A donor in a parabolic wire

The confinement has ω_x = 0.25 and ω_y = 1. In effective atomic units and without spin, H = ½p² + 0.03125x² + ½y² − 1/r. Enclose E, the lowest level with even parity under x → −x, odd parity under y → −y and even parity under z → −z, in the 3D continuum.

Bounds, including intermediate ones, are rounded outwards (lower ones down, upper ones up). Gaps and percentages come from the printed numbers.

Expanded, H = H₀ − 1/r with H₀ = ½p² + 0.03125x² + ½y². Its normal modes have Ω = 0.25 along x; Ω = 1 along y, with one quantum of 1 for the odd parity, and motion along z is free. So its spectrum in the sector starts at E₀ = 1.625.

Dropping the harmonic terms leaves the Coulomb level n = 2, so E ≥ −1/8. Giving 0.175p² to the attraction puts its level n = 2 at −0.125/0.35. Then H₀ − 0.175p² starts at 1.625·√0.65 ≥ 1.3101. Together, E ≥ 0.9529. From above, the trial function r e^(−λr) with nℓ, abs(m) = 2p, 1 has ⟨H⟩ = 0.5λ² − 0.5λ + (147/64)/λ², and λ = 1.6 gives E ≤ 1.3773.

To prove E ≥ ε, show that H − ε has no negative eigenvalue. For a share t of the kinetic energy, write H − ε = [t(p² + λ²)/2 − 1/r] + W. The bracket is diagonal in the Sturmians, which are Coulomb functions with the common exponent λ and ⟨1/r⟩ = 1. Its entries are tλn − 1, with n = radial nodes + ℓ + 1, so only the first few are negative. If W ≥ 0, then W ≥ WP(PWP)⁻¹PW for any projector P (Aronszajn), and with P on a few Sturmians that leaves a finite matrix. For one function φ, with w = ⟨s, Wφ⟩ on each Sturmian s, the determinant changes sign, so that one negative eigenvalue is lifted, if ⟨φ, Wφ⟩ + Σw²/(tλn − 1) < 0. Sturmians left out of a table have w = 0.

Take t = 0.24, λ = 1.8 and ε = 1.027. Then H₀ − 0.12p² starts at 1.625·√0.76 ≥ 1.4166. That is at least ε + tλ²/2 = 1.4158, so W ≥ 0. For the single Sturmian φ with nℓ, abs(m) = 2p, 1,
  Wφ = [2.736/r − 2.647 + 0.03125x² + ½y²]φ.
The table has each operator's element between s and φ at λ = 1. By scaling, w is their sum with the weights −2.647/1.8 ≈ −1.4706, 0.03125/1.8³ ≈ 0.0053584 and 0.5/1.8³ ≈ 0.085734, plus 2.736 for s = φ.
s (nℓ, abs(m)) | overlap | x² | y² | w | tλn − 1 | w²/(tλn − 1)
2p, 1 | 2 | 3 | 9 | 0.5825 | −0.136 | −2.495
3p, 1 | −1 | −9/2 | −27/2 | 0.2891 | 0.296 | 0.2824
4p, 1 | 0 | 9√10/10 | 27√10/10 | 0.7473 | 0.728 | 0.7671
4f, 3 | 0 | 6 | −6 | −0.4823 | 0.728 | 0.3195
4f, 1 | 0 | −2√15/5 | −6√15/5 | −0.4068 | 0.728 | 0.2273
5p, 1 | 0 | −3√5/10 | −9√5/10 | −0.1761 | 1.16 | 0.02673
5f, 3 | 0 | −3√2/2 | 3√2/2 | 0.1705 | 1.16 | 0.02506
5f, 1 | 0 | √30/10 | 3√30/10 | 0.1438 | 1.16 | 0.01783
The last column and ⟨φ, Wφ⟩ = 0.5825 add up to −0.25 < 0. That lifts the bracket's only negative entry, so E ≥ 1.027.

A mixture φ = Σ c·s does better, at t = 0.19, λ = 2 and ε = 1.07. Then H₀ − 0.095p² starts at 1.625·√0.81 ≥ 1.4625. That covers ε + tλ²/2 = 1.45. With ⟨X⟩ for ⟨s, Xφ⟩ at λ = 2,
  w = ⟨s, Wφ⟩ = 1.62·n·c − 3.07⟨1⟩ + 0.03125⟨x²⟩ + 0.5⟨y²⟩.
s (nℓ, abs(m)) | c | ⟨1⟩ | ⟨x²⟩ | ⟨y²⟩ | w | tλn − 1 | w²/(tλn − 1)
2p, 1 | 15 | 17.000 | 8.0756 | 21.227 | 7.276 | −0.24 | −220.6
3p, 1 | −4 | −12.7094 | −14.0496 | −34.6488 | 1.814 | 0.14 | 23.50
4p, 1 | −1 | 1.1623 | 10.461 | 21.896 | 1.227 | 0.52 | 2.895
4f, 3 | 1 | 2.000 | 20.41 | −10.41 | −4.227 | 0.52 | 34.36
4f, 1 | 1 | 2.000 | −3.697 | −7.218 | −3.385 | 0.52 | 22.04
5p, 1 | 0 | 1.0607 | −2.5493 | −0.93962 | −3.806 | 0.9 | 16.10
5f, 3 | 0 | −0.7071 | −11.07 | 0.4599 | 2.055 | 0.9 | 4.692
5f, 1 | 0 | −0.7071 | 1.189 | −0.5403 | 1.938 | 0.9 | 4.173
6p, 1 | 0 | 0 | −0.7471 | −4.777 | −2.412 | 1.28 | 4.545
6f, 3 | 0 | 0 | 0.7083 | 4.292 | 2.168 | 1.28 | 3.672
6f, 1 | 0 | 0 | 0.6035 | 3.747 | 1.892 | 1.28 | 2.797
6h, 5 | 0 | 0 | 3.750 | −3.750 | −1.758 | 1.28 | 2.415
6h, 3 | 0 | 0 | 1.047 | −3.283 | −1.609 | 1.28 | 2.023
6h, 1 | 0 | 0 | −0.7435 | −3.265 | −1.656 | 1.28 | 2.142
7p, 1 | 0 | 0 | 0.3694 | 1.509 | 0.7660 | 1.66 | 0.35
7f, 3 | 0 | 0 | 0.6062 | −1.519 | −0.7406 | 1.66 | 0.33
7f, 1 | 0 | 0 | −0.3001 | −1.254 | −0.6364 | 1.66 | 0.24
7h, 5 | 0 | 0 | −1.0825 | 1.0825 | 0.5074 | 1.66 | 0.16
7h, 3 | 0 | 0 | −0.3023 | 0.9477 | 0.4644 | 1.66 | 0.13
7h, 1 | 0 | 0 | 0.2146 | 0.9427 | 0.4781 | 1.66 | 0.14
Here Σ cw = 93.05 and the last column sums to −93.90. Their total is negative, so E ≥ 1.07.

Now P takes all Sturmians with n ≤ N. The upper bound is Rayleigh–Ritz's in the same shells, with its own λ, and both are checked in interval arithmetic.
N | functions | λ | t | lower | upper | gap/binding | seconds, given λ
2 | 1 | 1.8 | 0.24 | 1.027 | 1.38 | 0.68 | 0.01
3 | 2 | 2.5 | 0.145 | 1.046 | 1.28 | 0.45 | 0.01
4 | 5 | 2 | 0.19 | 1.075 | 1.156 | 0.16 | 0.01
6 | 14 | 2 | 0.185 | 1.093 | 1.1176 | 0.048 | 0.02
8 | 30 | 2.5 | 0.13 | 1.1042 | 1.1107 | 0.013 | 0.01
11 | 70 | 3 | 0.097 | 1.10741 | 1.10852 | 0.0021 | 0.02
15 | 168 | 2.5 | 0.13 | 1.108044 | 1.108124 | 1.5e-4 | 0.07
21 | 440 | 3 | 0.096 | 1.1080948 | 1.1080977 | 5.6e-6 | 0.4
The binding energy obeys 0.5169023 ≤ E₀ − E ≤ 0.5169052, and relative gaps use its lower end. The earlier lower bounds fall short of the best upper one by 239% (free atom), 30% (shared kinetic energy), 16% (one-function projection) and 7.4% (mixture). For a host like GaN (mass 0.22, permittivity 9.5) the energy unit is 66.3 meV, so this level lies about 34.3 meV below E₀.

Keeping only the lowest angular momenta, at N = 15 and the same λ, with t searched afresh:
max ℓ | its weight in ψ at N = 21 (uncertified) | lower | upper
1 | 0.8584 | 1.059 | 1.26
3 | 0.1209 | 1.093 | 1.137
5 | 0.0174 | 1.1033 | 1.1146
7 | 0.0028 | 1.1065 | 1.1097
9 | 4.9e-4 | 1.10762 | 1.10849

The best Ritz function's moments (uncertified), with the first trial's in brackets, are ⟨1/r⟩ ≈ 0.643 (0.800), ⟨x²⟩ ≈ 1.13 (0.586), ⟨y²⟩ ≈ 1.36 (1.76) and ⟨z²⟩ ≈ 1.55 (0.586).

Varying a factor on the confining frequencies:
factor | E₀ | binding at least | at most
0.3 | 0.4875 | 0.33112 | 0.33116
0.7 | 1.1375 | 0.45193 | 0.45194
1 | 1.625 | 0.51690 | 0.51691
1.4 | 2.275 | 0.58734 | 0.58738

The sector's lowest level of H + gy² is concave in g, and its slope is the mean ⟨y²⟩. So the chords between lower bounds at ±g and E ≤ 1.1080977 enclose that mean.
g | lower at g | lower at −g | mean ≥ | ≤
0.009 | 1.1202713 | 1.0958178 | 1.352 | 1.365
0.0009 | 1.1093170 | 1.1068717 | 1.3547 | 1.3623
0.00009 | 1.1082171 | 1.1079726 | 1.326 | 1.390